Weighted clusters for the spin-1/2 ring-exchange model on a bond-depleted face-centred cubic lattice, J = (1, 0.5, 0.8), K = −0.2

Spins 1/2 sit on an infinite face-centred cubic lattice with 1/3 of its bonds removed. Its 3D cell has four sites (A, B1, B2, C), and B1(−1,0,0) is B1 shifted by (−1,0,0) cells. Each cell's 16 bonds form three symmetry classes:
class 1, J₁ = 1: A–B1, A–B1(−1,0,0), A–B1(0,0,1), A–B1(0,−1,1), A–B2, A–B2(0,1,0), A–B2(0,0,1), A–B2(1,0,1) (making a connected net)
class 2, J₂ = 0.5: A–C, A–C(−1,0,0), A–C(0,−1,0), A–C(−1,−1,0) (making sheets)
class 3, J₃ = 0.8: B1–B2, B1–B2(1,0,0), B1–B2(0,1,0), B1–B2(1,1,0) (making sheets)
H = Σ J Sᵢ·Sⱼ + K Σ R counts each bond once, with K = −0.2 and ħ = 1. Each cell has a term R on the rings A–B1–A(1,0,0)–B2(1,0,1) and A–B1(0,0,1)–A(0,1,0)–B2(0,1,0). It is the cyclic permutation of the four spins plus its inverse. Bound the ground-state energy per site, e.

Bounds are rounded outwards (lower ones down, upper ones up), and a tiny safety margin can shift even round values. Unless stated otherwise, gaps and percentages come from the printed numbers.

Let c₁, c₂, c₃ be the means of ⟨S·S⟩ over each class and r that of ⟨R⟩ over the rings. Then e = 2c₁ + 0.5 c₂ + 0.8 c₃ − 0.1 r. One bond has S·S = −3/4, 1/4 at total spin 0, 1, with levels −0.75, 0.25 in class 1; −0.375, 0.125 in class 2; −0.6, 0.2 in class 3. R lies between −2 and 2. Term by term, e ≥ −2 × 0.75 − 0.375 − 0.6 − (1/2) × 0.4 = −2.6750.

Any state bounds e from above. These repeat a unit along the given cell vectors, perhaps with commuting or disjoint gates on top, so that interval arithmetic can evaluate them on the infinite lattice.
optimized unit | repeated by | e ≤
four unentangled spins | (1,0,0) (0,1,0) (0,0,1) | −0.4892
one 16-site cluster | (1,1,−1) (1,0,1) (1,−2,1) | −0.5482
one 16-site cluster joined by three 4-site gates | (1,1,0) (1,−2,1) (0,1,1) | −0.5735

For Anderson's cluster bound, spread one cell's total couplings, 8 for c₁, 2 for c₂, 3.2 for c₃ and −0.4 for r, over the matching terms in a cluster, to make an operator W. Averaged over its symmetry copies, ⟨W⟩ = 4e in the ground state, so e ≥ λ/4 for its lowest eigenvalue λ. The weights can be tuned, and other terms added with weights that cancel over equivalent places, since neither changes that average. These are five of 36 clusters tried with tuned weights, each the best trade-off of bound and simplicity in its size range, except IV, picked as a weaker contrast:
I, a square with four of its 22 neighbours: A, B1, A(1,0,0), C, B2(1,0,1), C(0,−1,0), B2(0,1,0), B2(1,1,0)
II, a triangle with seven of its 19 neighbours: A, B1, B2, C(0,−1,0), B1(−1,0,0), B2(0,1,0), A(1,0,0), A(0,−1,0), B1(0,−1,1), B2(1,0,1)
III, a class-2 bond with eleven of its 14 neighbours: A, C, C(−1,−1,0), A(1,0,0), A(0,1,0), B1, B1(0,0,1), B2(0,1,0), B2(1,0,1), B2, B1(−1,0,0), B2(0,0,1), B1(0,−1,1)
IV, C with its four neighbours and eight further sites: C, A, A(1,0,0), A(0,1,0), A(1,1,0), B1, B1(0,1,0), B1(0,0,1), B2(0,1,0), B1(1,0,1), B2(1,1,0), B2(1,0,1), B2(1,1,1)
V, a class-2 bond with its 14 neighbours: A, C, A(1,1,0), C(−1,−1,0), A(1,0,0), A(0,1,0), C(−1,0,0), C(0,−1,0), B1, B1(0,0,1), B2(0,1,0), B2(1,0,1), B2, B1(−1,0,0), B2(0,0,1), B1(0,−1,1)

The table has certified lower bounds on e, with the number of free weights in brackets. The gap is from a row's best bound to the best trial state's energy, relative to 0.5485, that state's depth below the infinite-temperature energy −0.025.
cluster | sites | bonds by class | equal weights | tuned weights | added pair terms | added four-site terms | gap | seconds
I | 8 | 6+4+2 | −0.9998 | −0.8940 (3) | −0.8933 (7) | −0.8889 (24) | 58% | 0.2
II | 10 | 10+3+5 | −0.9770 | −0.8247 (8) | −0.8221 (12) | −0.7987 (109) | 41% | 2
III | 13 | 12+4+8 | −0.9031 | −0.7479 (6) | −0.7422 (12) | not run | 31% | 1
IV | 13 | 16+4+8 | −0.8216 | none free | none free | none free | 45% | 0.2
V | 16 | 12+9+8 | −0.9108 | −0.7299 (9) | −0.7233 (26) | not run | 27% | 34
On V, tuned weights close 54% of the gap from −0.9108 and added pair terms 2.0%.

Number the sites of V from 1 to 16. Each row's terms share its weight evenly.
for | terms | equal weight | mean in a ground state of that W | tuned weight
c₁ | 1–9, 1–10, 1–11, 1–12 | 8/3 | −0.303 | 3.787
c₁ | 1–13, 1–14, 1–15, 1–16 | 8/3 | −0.020 | 4.37
c₁ | 5–9, 5–12, 6–10, 6–11 | 8/3 | −0.469 | −0.157
c₂ | 1–2 | 2/9 | −0.118 | 0.5
c₂ | 1–4 | 2/9 | −0.156 | 0.499
c₂ | 1–7, 1–8 | 4/9 | −0.159 | 0.997
c₂ | 2–3 | 2/9 | −0.668 | 0
c₂ | 2–5, 2–6 | 4/9 | −0.113 | 0.002
c₂ | 5–8, 6–7 | 4/9 | −0.164 | 0.002
c₃ | 9–11, 10–12 | 0.8 | 0.055 | 0.674
c₃ | 9–13, 10–15, 11–14, 12–16 | 1.6 | −0.136 | 1.521
c₃ | 13–14, 15–16 | 0.8 | −0.688 | 1.005
r | 1–9–5–12, 1–10–6–11 | −0.4 | 1.010 | −0.4
Equal weights let c₁ be −0.469 on 5–9 but −0.020 on the equivalent 1–13. Tuning gives these two terms the weights −0.039 and 1.1, and both means become −0.163 in a mixture of the tuned W's lowest states. For total Sᶻ = 2, 3, 4, 5, 6, W's lowest levels are −2.9193, −2.9193, −2.9193, −2.8693, −2.6148, and no other sector goes below the least of them. With these rounded weights, interval Cholesky factorization proves W ≥ −2.9194, so e ≥ −0.7299.

That optimum still tells apart operators that the lattice makes equivalent. Added terms equalize the sets (a), (b) and (c) in turn, each the best of up to four tried, using eight of the 17 further free weights.
set | added terms | mean just before its turn | weight
(a) | S·S on 9–10, 11–12 | −0.012 | −0.15
(a) | S·S on 9–16, 10–14, 11–15, 12–13 | 0.018 | 0.022
(a) | S·S on 13–15, 14–16 | 0.046 | 0.128
(b) | S·S on 2–13, 2–14, 2–15, 2–16 | 0.119 | 0.376
(b) | S·S on 4–9, 4–10, 4–11, 4–12 | 0.094 | −0.371
(b) | S·S on 7–9, 7–12, 8–10, 8–11 | 0.094 | −0.354
(b) | S·S on 7–13, 7–16, 8–14, 8–15 | 0.119 | 0.349
(c) | S·S on 2–9, 2–10, 2–11, 2–12 | 0.103 | −0.323
(c) | S·S on 4–13, 4–14, 4–15, 4–16 | 0.114 | 0.334
(c) | S·S on 7–10, 7–11, 8–9, 8–12 | 0.092 | −0.357
(c) | S·S on 7–14, 7–15, 8–13, 8–16 | 0.127 | 0.346
The 13 earlier weights are now 3.688, 4.421, −0.109, 0.497, 0.495, 1.001, 0, 0.005, 0.002, 1.011, 1.579, 0.61, −0.4. With this rounding, W ≥ −2.8955, so e ≥ −0.7239, a gain of 0.006. With unrounded weights, the three steps bring 25%, 46% and 29% of the gain. The table's −0.7233 comes from a separate certificate, with all 26 free weights tuned to seven decimals.

The best lower bound is the table's entry for V with added pair terms, whose certificate isn't printed. So −0.7233 ≤ e ≤ −0.5735, which is 0.0843 to 0.2341 below the unentangled state's −0.4892. Diagonalizing 20 sites with periods (2,0,1) (1,−2,1) (0,1,1) gives an uncertified −0.6428.
uncertified mean | optimum of cluster V | best trial state | difference × coefficient in e
c₁ | −0.1656 | −0.1682 | −0.0052
c₂ | −0.2365 | −0.2490 | −0.0063
c₃ | −0.2509 | −0.1199 | 0.1048
r | 0.7295 | 0.1671 | 0.0562
The last column adds up to 0.1495, which differs from cluster V's gap of 0.1498 owing to rounding.

Retuning cluster III, without added terms, at other values of K gives these bounds, beside its uncertified means:
K | e ≥ | c₁ | c₂ | c₃ | r
−0.8 | −1.1578 | −0.10 | −0.24 | −0.25 | 1.58
−0.6 | −1.0032 | −0.10 | −0.26 | −0.28 | 1.51
−0.4 | −0.8599 | −0.10 | −0.29 | −0.31 | 1.33
0 | −0.7001 | −0.17 | −0.33 | −0.25 | 0.07
0.2 | −0.7390 | −0.16 | −0.28 | −0.26 | −0.78
0.6 | −0.9539 | −0.15 | −0.18 | −0.24 | −1.22
Used as a trial state at another K, the original ground state has energy e + (0.5 r)(K + 0.2), which can't be below that row's bound. Since e ≤ −0.5735, K = 0.2 gives r ≥ (−0.7390 + 0.5735)/0.2 ≥ −0.828 and K = −0.8 gives r ≤ (−1.1578 + 0.5735)/(−0.3) ≤ 1.948.